The π population of C4 in the indenyl anion from density matrices under an energy cap

The indenyl anion, C₉H₇⁻, has the SMILES c1ccc2[cH-]ccc2c1, whose order numbers its heavy atoms. It is held planar, with these (y, z) in Å and their images under y → −y: C1 (0.71, −2.12), C3 (−1.42, −0.92), C4 (−0.73, 0.32), C5 (−1.16, 1.67), C6 (0, 2.48). Hydrogens lie on the outer bisectors, with C–H = 1.09 Å. Ĥ is the Coulomb Hamiltonian of 8 of its 10 valence π electrons (54 electrons in all are frozen) in 8 orbitals: π₂² π₃² π₄² π₅² of Hartree–Fock (RHF) in 6-31G, and the 4 virtual π combinations closest to the STO-3G space. Its rounded integrals define a finite-basis problem, not the continuum one. Energies are in mEh, with totals counted from E(RHF) = −344.733 Eh. The Fock levels are π₂ −248 (21% each on C1 and C2), π₃ −183 (25% each on C3 and C9), π₄ −84 (28% on C6), π₅ −48 (31% each on C5 and C7), π₆ 397 (28% each on C3 and C9), π₇ 456 (26% each on C1 and C2), π₈ 567 (32% on C6) and π₉ 661 (22% each on C4 and C8). Percentages are uncertified weights of orbitals on atoms and, below, of vectors in excitations i → a of the RHF determinant (only the largest are listed).

ψ is the lowest of 900 ¹A₁ states (in C₂v), and A is the π population of C4, the number of electrons in its atomic orbital, averaged over its C₂v images. Operators are projected on these states. Atomic orbitals are the valence STO-3G functions, projected on all valence π orbitals, inactive ones included, and Löwdin-orthogonalized. Enclose ⟨A⟩ in ψ by semidefinite programs over the 580 elements of the one- and two-electron density matrices, given the electron number N, the spin S and an upper bound U on the energy. Bounds are rounded outwards. Widths are taken from the printed bounds; other table entries, intermediate steps and diagnostics use unrounded values.

The one-electron matrix of A has the rounded eigenvalues 0 (×6), 0.324, 0.5, and the frozen electrons add 0.352. Filling the unrounded ones from either end with 4 pairs gives A₋ = 0.35 ≤ A ≤ A₊ = 2. Shell by shell, RHF gives 0.3522 (frozen electrons) + 2×0.0202 (π₂) + 2×0.1075 (π₃) + 2×0.1824 (π₄) + 2×0.0392 (π₅) ≈ 1.051. Every state has ⟨O†O⟩ ≥ 0 for O ~ aa (D), a†a† (Q) and a†a (G), and ⟨O†O + OO†⟩ ≥ 0 for aaa (T1) and a†aa (T2). For O ~ a†a that keep its spin and spatial symmetry, the eigenstate ψ also obeys 12 Brillouin equations ⟨[Ĥ, O]⟩ = 0 (B) and, being the lowest, stability, ⟨[O†, [Ĥ, O]]⟩ ≥ 0 (St). So ⟨A⟩ lies between the extremes of A over all density matrices that pass these tests and have ⟨Ĥ⟩ ≤ U; no gap is needed. With U = −67.80, from full CI, verified dual solutions give these intervals, whose widths are in units of 0.00975, the distance from RHF's 1.05078 to the uncertified true 1.06053:
conditions | largest block | seconds | energy ≥ | ⟨A⟩ | width
D and occupations ≤ 2 | 20 | 0.37 | −1802 | [0.35, A₊] | 170
DQ | 20 | 0.42 | −539 | [0.63, 1.52] | 91
DQG | 32 | 0.82 | −92 | [0.90, 1.23] | 34
DQG + B | 32 | 0.79 | −92 | [1.00, 1.13] | 13
DQG + T1 + T2 | 256 | 30 | −68.9 | [1.025, 1.096] | 7.3
DQG + T1 + T2 + B | 256 | 28 | −68.9 | [1.049, 1.073] | 2.5

B removes 61% of the DQG width. It cannot raise the energy bound, since the relaxed set is closed under orbital rotations. T1 and T2 take the distance from that bound to U from 24.2 to 1.1, for which a square-root law predicts a width of 0.33×√(1.1/24.2) ≈ 0.070; it is 0.071. Keeping occupations between 0 and 2, DQG + B gives [0.98, 1.14] without D, [0.98, 1.14] without Q and [0.72, 1.44] without G.

On states of this N and S, with the squares O†O sorted by O's spin, the DQG certificates read, with rounded multipliers, A − 0.90 ⪰ 0.00330(U − Ĥ) + squares, whose mean in ψ includes 37% from singlet G, 23% from triplet G and 19% from singlet D; and 1.23 − A ⪰ 0.00332(U − Ĥ) + squares, whose mean in ψ includes 41% from singlet G, 20% from triplet G and 18% from singlet Q. DQG's extreme one-electron density matrices (uncertified) differ most in:
element | of A | at the minimum | in ψ | at the maximum
π₄–π₆ | 0.099 | −0.177 | 0.012 | 0.160
π₅–π₇ | 0.071 | −0.111 | 0.016 | 0.165
π₃–π₉ | 0.155 | −0.119 | −0.001 | 0.125
π₄–π₈ | 0.111 | −0.132 | −0.007 | 0.078
The minimum has |⟨[Ĥ, O]⟩| = 170 for the rotation of π₃ into π₉, and a violated doublet T2 condition, led by a†(π₄) a(π₃) a(π₆). The maximum has |⟨[Ĥ, O]⟩| = 190 for the rotation of π₃ into π₉, and a violated doublet T2 condition, led by a†(π₃) a(π₄) a(π₆).

Looser caps give these intervals, beside the extremes over genuine states under the same cap:
cap U | all ¹A₁ states (uncertified) | DQG | DQG + B | DQG + B + St
none | – | [0.35, A₊] | [0.36, 1.99] | [0.58, 1.63]
0 (RHF) | [0.79, 1.34] | [0.75, 1.38] | [0.93, 1.20] | [0.93, 1.20]
−63.7 (CISD) | [0.99, 1.13] | [0.89, 1.24] | [0.99, 1.13] | [0.99, 1.13]
−67.80 (full CI) | [1.0578, 1.0632] | [0.90, 1.23] | [1.00, 1.13] | [1.00, 1.13]

Under the RHF cap, DQG + B gives a narrower interval than perfect knowledge of which density matrices belong to states would. With no cap, B and St leave 64% of DQG's interval, and B alone 99%. Every interval contains the RHF value, 1.0508, so the direction of the correlation shift is not decided.